Hydrogen in a spherical cavity with a harmonic potential and a Robin wall: local-energy bounds

In atomic units, H = −½∇² − 1/r + 0.125r² acts in the 3D continuum region r < 2, with ∂ψ/∂r = 0.25ψ at r = 2. Bound E, the lowest level with ℓ = 0, from both sides. Levels are counted within that sector.

Bounds are rounded outwards (lower ones down, upper ones up). Gaps come from the printed numbers.

Put r = 2x and write the radial function as f(x). On 0 < x < 1,
  Hf = [−x f″ − 2f′ − (4 − 4x³)f]/(8x).
The boundary condition is f′(1) = ½f(1). If f > 0 inside, E lies between the extremes of the local energy e = Hf/f (Barta). For e to stay finite, f needs f′(0) = −2f(0) (the cusp).

For f = a₀ + a₁x + a₂x² that means 2a₀ + a₁ = 0 and a₀ − a₁ − 3a₂ = 0, so f = 1 − 2x + x². It has a multiple zero at an end, and gives no two-sided bound.

Degree 4 allows:
  f = 6 − 12x + 14x² − 9x³ + 3x⁴,
  f′ = −12 + 28x − 27x² + 12x³,
  f″ = 28 − 54x + 36x²,
  8x·Hf = −36x + 52x² − 60x⁴ + 56x⁵ − 36x⁶ + 12x⁷,
  e = (−9 + 13x − 15x³ + 14x⁴ − 9x⁵ + 3x⁶)/(12 − 24x + 28x² − 18x³ + 6x⁴).
Expand both polynomials in x^j(1 − x)^(6 − j):
j | numerator | denominator | ratio
0 | −9 | 12 | −0.750
1 | −41 | 48 | −0.854
2 | −70 | 88 | −0.795
3 | −65 | 94 | −0.691
4 | −36 | 60 | −0.600
5 | −15 | 22 | −0.682
6 | −3 | 4 | −0.750
The denominators are positive, so f has no other zero and e is a weighted mean of the ratios. Rows 1 and 4, rounded outwards, prove −0.855 ≤ E ≤ −0.600. Subdivision sharpens that to −0.795 ≤ E ≤ −0.677, with e least near x = 0.21.

Degree 6 does better:
  f = 63 − 126x + 144x² − 106x³ + 67x⁴ − 30x⁵ + 8x⁶,
  f′ = −126 + 288x − 318x² + 268x³ − 150x⁴ + 48x⁵,
  f″ = 288 − 636x + 804x² − 600x³ + 240x⁴,
  8x·Hf = −360x + 696x² − 664x³ + 128x⁴ + 360x⁵ − 456x⁶ + 268x⁷ − 120x⁸ + 32x⁹,
  e = (−90 + 174x − 166x² + 32x³ + 90x⁴ − 114x⁵ + 67x⁶ − 30x⁷ + 8x⁸)/(126 − 252x + 288x² − 212x³ + 134x⁴ − 60x⁵ + 16x⁶).
Expand both polynomials in x^j(1 − x)^(8 − j):
j | numerator | denominator | ratio
0 | −90 | 126 | −0.7143
1 | −546 | 756 | −0.7222
2 | −1468 | 2052 | −0.7154
3 | −2350 | 3280 | −0.7165
4 | −2450 | 3394 | −0.7219
5 | −1704 | 2352 | −0.7245
6 | −771 | 1076 | −0.7165
7 | −216 | 300 | −0.7200
8 | −29 | 40 | −0.7250
Rows 8 and 0, rounded outwards, prove −0.7250 ≤ E ≤ −0.7142.

The next level in the sector is Δ ≈ 1.76 higher. Polynomials fitted to flatten e about a numerical solution's energy, checked exactly, give:
degree | lower | upper | gap/Δ | seconds
4 | −0.751 | −0.683 | 0.039 | 0.007
6 | −0.7214 | −0.7197 | 9.7e-4 | 0.01
8 | −0.720585 | −0.720569 | 9.1e-6 | 0.01
10 | −0.72057734 | −0.72057707 | 1.5e-7 | 0.02

At E ≈ −0.7206 the eigenfunction's series begins 1 − 2x + 2.29x² − 1.73x³ + 1.21x⁴ − 0.759x⁵, and f/63 begins 1 − 2x + 2.29x² − 1.68x³ + 1.06x⁴ − 0.476x⁵. The printed f of degree 6 has ⟨r⟩ ≈ 1.333, against 1.334 for the eigenfunction (both uncertified). Its bounds are 0.0061 Δ apart, while its mean energy is only 8.2e-7 Δ above E (from unrounded values).

The sector's lowest level of H + g/r is concave in g, with slope ⟨1/r⟩. Local-energy bounds put it above −0.6269 at g = 0.1, above −0.8185 at g = −0.1 and below −0.7205 at g = 0. The two chords give 0.936 ≤ ⟨1/r⟩ ≤ 0.980.